Weighted Anderson clusters for the spin-½ Heisenberg Lieb ladder

Each cell n ∈ ℤ has spins aₙ, bₙ, cₙ, dₙ and fₙ of length ½ (ħ = 1), and

H = Σₙ [aₙ·dₙ + dₙ·aₙ₊₁ + cₙ·fₙ + fₙ·cₙ₊₁ + 0.25 (aₙ·bₙ + bₙ·cₙ)].

Bound the ground-state energy per cell, e, by sharing each coupling among its copies in a finite cluster, equally and then optimally.

Gaps and percentage ranges come from the printed, rounded bounds, and the ranges are rounded outwards (lower ends down, upper ends up).

If the translates of K add up to H, then e is at least K's lowest level. All bounds are verified and rounded outwards. On the consecutive sites b₁, c₁, d₁, f₁, a₂, b₂, c₂, d₂, f₂ (written b₁…f₂), equal shares give

K = a₂·d₂ + d₁·a₂ + (1/2) (c₁·f₁ + c₂·f₂) + f₁·c₂ + (1/4) a₂·b₂ + (1/8) (b₁·c₁ + b₂·c₂).

The sectors of K begin at −2.043 for total spin ½ (42 multiplets), −2.0571 for 3/2 (48), −1.811 for 5/2 (27), −0.468 for 7/2 (8) and 1.125 for 9/2 (1). So e ≥ −2.058.

The lowest multiplet has ⟨c₁·f₁⟩ = −0.446 and ⟨c₂·f₂⟩ = −0.453; ⟨b₁·c₁⟩ = −0.32 and ⟨b₂·c₂⟩ = −0.12. To first order, moving part of a positive coupling to a copy with a higher mean raises the level, though the joint optimum need not follow this for every copy. Optimizing and rounding gives

K = a₂·d₂ + d₁·a₂ + 0.3 c₁·f₁ + 0.7 c₂·f₂ + f₁·c₂ + 0.25 a₂·b₂ + 0.05 b₁·c₁ + 0.2 b₂·c₂.

The sectors of K begin at −2.040 for total spin ½, −2.049 for 3/2, −1.878 for 5/2, −0.469 for 7/2 and 1.125 for 9/2. So e ≥ −2.049.

Matrix-product states of bond dimension χ give e ≤ −1.466 (χ = 2), −1.808 (χ = 4), −1.831 (χ = 8), −1.845 (χ = 16) and −1.846 (χ = 32 to 48). For 12 of the 32 clusters tried, picked by their results, the table has the lower bound with equal shares, that level's total spin, and the bound with optimized shares. A gap is the distance to −1.846 as a fraction of |e| ≈ 1.846.

cluster | spins | states | equal shares | total spin | gap | optimized | gap | time
d₁…f₂ | 7 | 128 | −2.061 | 3/2 | 12% | −2.061 | 12% | 0.02 s
c₁…f₂ | 8 | 256 | −2.053 | 1 | 11% | −2.050 | 11% | 0.03 s
c₁…a₃ | 9 | 512 | −2.047 | ½ | 11% | −2.039 | 10% | 0.03 s
a₁…f₂ | 10 | 1024 | −2.052 | 1 | 11% | −2.037 | 10% | 0.07 s
d₁…d₃ | 11 | 2048 | −2.020 | 3/2 | 9.4% | −1.985 | 7.5% | 0.1 s
a₁…b₃ | 12 | 4096 | −2.052 | 1 | 11% | −2.004 | 8.6% | 0.2 s
b₁…c₃ | 12 | 4096 | −2.052 | 1 | 11% | −2.004 | 8.6% | 0.2 s
c₁…d₃ | 12 | 4096 | −2.031 | 1 | 10% | −1.953 | 5.8% | 0.2 s
d₁…f₃ | 12 | 4096 | −1.987 | 2 | 7.6% | −1.933 | 4.7% | 0.2 s
f₁…a₄ | 12 | 4096 | −2.031 | 1 | 10% | −1.953 | 5.8% | 0.2 s
c₁…f₃ | 13 | 8192 | −1.977 | 3/2 | 7.1% | −1.927 | 4.4% | 0.5 s
c₁…a₄ | 14 | 16384 | −1.967 | 1 | 6.6% | −1.922 | 4.1% | 1 s

So −1.922 ≤ e ≤ −1.846. The lower bound comes from the row c₁…a₄, whose shares are listed below. Optimized, d₁…f₃ already beats the −1.967 of 14 spins with equal shares. The cluster a₁…b₃, which cuts d₀·a₁, f₀·c₁ on the left and a₃·d₃, f₂·c₃, b₃·c₃ on the right, leaves an optimized gap of 0.158, which is 1.8 times the 0.087 of d₁…f₃, which cuts a₁·d₁, c₁·f₁ on the left and d₃·a₄, f₃·c₄ on the right. On d₁…d₃ optimizing gains 0.035. With the rest kept equal, reweighting aₙ·dₙ, dₙ·aₙ₊₁ and fₙ·cₙ₊₁ alone recovers 78% of the unrounded gain; aₙ·bₙ and bₙ·cₙ alone, 18% (separate gains need not add up).

On c₁…a₄, the rounded shares below, listed from left to right, prove e ≥ −1.922. At the optimum, some state of the lowest level gives all copies of a term one mean. The means are uncertified.

term | copies' means at equal shares | new shares | common mean at the optimum | trial state
aₙ·dₙ | −0.48, −0.45 | 0.56, 0.44 | −0.463 | −0.435
dₙ·aₙ₊₁ | −0.48, −0.38, −0.53 | 0.27, 0.63, 0.1 | −0.450 | −0.435
cₙ·fₙ | −0.53, −0.38, −0.48 | 0.1, 0.63, 0.27 | −0.450 | −0.435
fₙ·cₙ₊₁ | −0.45, −0.48 | 0.44, 0.56 | −0.463 | −0.435
aₙ·bₙ | −0.17, −0.26 | 0.11, 0.14 | −0.188 | −0.217
bₙ·cₙ | −0.26, −0.17 | 0.14, 0.11 | −0.188 | −0.217

The classical energy is −1.125, so fluctuations deepen it by 64.0 to 70.9%. Linear spin-wave theory gives −1.7884, above [−1.922, −1.846].

With coupling J on aₙ·bₙ and bₙ·cₙ, the cluster b₁…f₂ has these rounded best shares. The upper bounds use χ ≤ 16.

J | equal-share bound | shares of cₙ·fₙ | bₙ·cₙ | e ≥ | e ≤
0.125 | −2.020 | 0.34, 0.66 | 0.02, 0.105 | −2.018 | −1.796
0.375 | −2.113 | 0.3, 0.7 | 0.05, 0.325 | −2.092 | −1.905
0.5 | −2.183 | 0.25, 0.75 | 0, 0.5 | −2.149 | −1.976
0.75 | −2.353 | 0.2, 0.8 | 0, 0.75 | −2.287 | −2.141